The best order of 7 unequal ions in a linear harmonic trap

7 classical particles move on the x axis: 3 of kind A (charge q = 4, trap energy 0.5x²), 1 of kind B (charge q = 6, trap energy 0.5x²) and 3 of kind C (charge q = 9, trap energy 0.5x²). A pair at distance r adds qq′/r. Find the order in the ground state, and enclose its energy E₀.

Bounds, including the cost of other orders, are rounded outwards (lower ones down, upper ones up), and the closest rival's energy down and its slack up. Percentages come from the printed bounds.

Clusters first. Write each trap energy as kx²/2. The k total 7, so Lagrange's identity bounds the trap energy below by Σ_pairs kk′r²/14, and each pair can be minimized alone.
pair | number | energy | best r | minimum
AA | 3 | (1/14)r² + 16/r | 4.82 | 4.9790
AB | 3 | (1/14)r² + 24/r | 5.518 | 6.5243
AC | 9 | (1/14)r² + 36/r | 6.316 | 8.5492
BC | 3 | (1/14)r² + 54/r | 7.23 | 11.2027
CC | 3 | (1/14)r² + 81/r | 8.277 | 14.6796
So E₀ ≥ 189.09. The sum of a triple's three such pair energies has the minimum (certified as below) AAA 16.665 (×1), AAB 19.766 (×3), AAC 23.824 (×9), BAC 27.872 (×9), CAC 33.206 (×9), CBC 39.957 (×3), CCC 49.135 (×1). Each pair lies in 5 triples, and dividing the total by 5 gives E₀ ≥ 201.81. The 35 clusters of 4, divided by 10, give 213.46. The 21 clusters of 5, divided by 10, give 224.08.

In a fixed order each pair energy is convex in x′ − x, so it lies above its tangent at trial positions, a constant force qq′/r². The particles then decouple. With G the net force on one from the others, minimizing kx²/2 − Gx gives E ≥ E_trial − Σ (kx − G)²/(2k) for that whole order. Take CBAAACC at −7.6, −4.1, −1.9, −0.2, 1.6, 4.2, 8. For each later particle, a row gives the distance, the pair energy and the force on that particle.
C₁ | 3.5, 15.429, 4.408 | 5.7, 6.316, 1.108 | 7.4, 4.865, 0.657 | 9.2, 3.913, 0.425 | 11.8, 6.864, 0.582 | 15.6, 5.192, 0.333
B₂ | 2.2, 10.909, 4.959 | 3.9, 6.154, 1.578 | 5.7, 4.211, 0.739 | 8.3, 6.506, 0.784 | 12.1, 4.463, 0.369
A₃ | 1.7, 9.412, 5.536 | 3.5, 4.571, 1.306 | 6.1, 5.902, 0.967 | 9.9, 3.636, 0.367
A₄ | 1.8, 8.889, 4.938 | 4.4, 8.182, 1.86 | 8.2, 4.39, 0.535
A₅ | 2.6, 13.846, 5.325 | 6.4, 5.625, 0.879
C₆ | 3.8, 21.316, 5.609
particle | G | kx | slack
C₁ | −7.513 | −7.6 | 0.0038
B₂ | −4.021 | −4.1 | 0.0031
A₃ | −2.109 | −1.9 | 0.022
A₄ | 0.438 | −0.2 | 0.20
A₅ | 1.204 | 1.6 | 0.078
C₆ | 3.909 | 4.2 | 0.042
C₇ | 8.092 | 8 | 0.0042
The rows' pair energies sum to 42.579 + 32.243 + 23.521 + 21.461 + 19.471 + 21.316, and the trap adds 81.210. The minimum for CBAAACC is therefore in [241.44, 241.81].

trial for CBAAACC | lower | upper | gap/E₀
equal spacing 2.6 from −7.8, matched to the equilibrium | 133 | 256 | 51%
equilibrium rounded to 0.1 | 241.44 | 241.81 | 0.15%
equilibrium rounded to 0.01 | 241.7745 | 241.7767 | 0.00091%
equilibrium rounded to 0.001 | 241.776508 | 241.776520 | 5.0×10⁻⁶%
Measured from the final upper bound, the cluster bounds leave 22%, 17%, 12% and 7.3%.

The closest rival, CABAACC, taken at −7.4, −4.2, −2.1, −0.1, 1.6, 4.2, 8, has the unbalanced forces −0.102, 0.094, −0.178, −0.305, 0.405, −0.064, 0.15, so it can't go below its energy less its slack, 243.868 − 0.168 = 243.7. Certifying all 70 orders (up to reflection) at their equilibria, in interval arithmetic, took 0.08 s. The table has the lowest 14 and the highest two.
rank | order | spacings | E, at least
1 | CBAAACC | 3.49, 2.18, 1.73, 1.74, 2.59, 3.84 | 241.776518
2 | CABAACC | 3.22, 2.09, 2.00, 1.74, 2.59, 3.83 | 243.85
3 | CAAABCC | 3.23, 1.84, 1.71, 2.00, 2.88, 3.81 | 244.50
4 | CAABACC | 3.22, 1.84, 1.96, 2.00, 2.60, 3.82 | 244.69
5 | CACAABC | 3.23, 2.40, 2.35, 1.74, 2.18, 3.48 | 246.39
6 | CAAACBC | 3.22, 1.84, 1.72, 2.34, 2.79, 3.46 | 247.09
7 | CAACABC | 3.22, 1.85, 2.28, 2.31, 2.20, 3.47 | 248.05
8 | BCAAACC | 3.13, 2.58, 1.74, 1.74, 2.59, 3.83 | 248.09
9 | CABACAC | 3.21, 2.08, 2.02, 2.36, 2.39, 3.22 | 248.59
10 | CAABCAC | 3.21, 1.83, 1.96, 2.65, 2.38, 3.22 | 249.64
11 | CAACBAC | 3.21, 1.84, 2.28, 2.62, 2.07, 3.20 | 250.46
12 | BCAACAC | 3.12, 2.58, 1.75, 2.35, 2.39, 3.22 | 252.83
13 | BACAACC | 2.57, 2.34, 2.36, 1.75, 2.59, 3.81 | 253.37
14 | BCCAAAC | 3.08, 3.22, 2.33, 1.72, 1.83, 3.22 | 253.97
69 | AABCCCA | 2.00, 1.95, 2.55, 3.01, 3.15, 2.45 | 281.10
70 | AACCCBA | 1.99, 2.23, 2.98, 3.00, 2.64, 2.18 | 284.17
The first equilibrium's energy is at most 241.776519. So 241.776518 ≤ E₀ ≤ 241.776519, and the ground state is CBAAACC. Any inequivalent order costs at least 2.0 more, about 0.83% of E₀.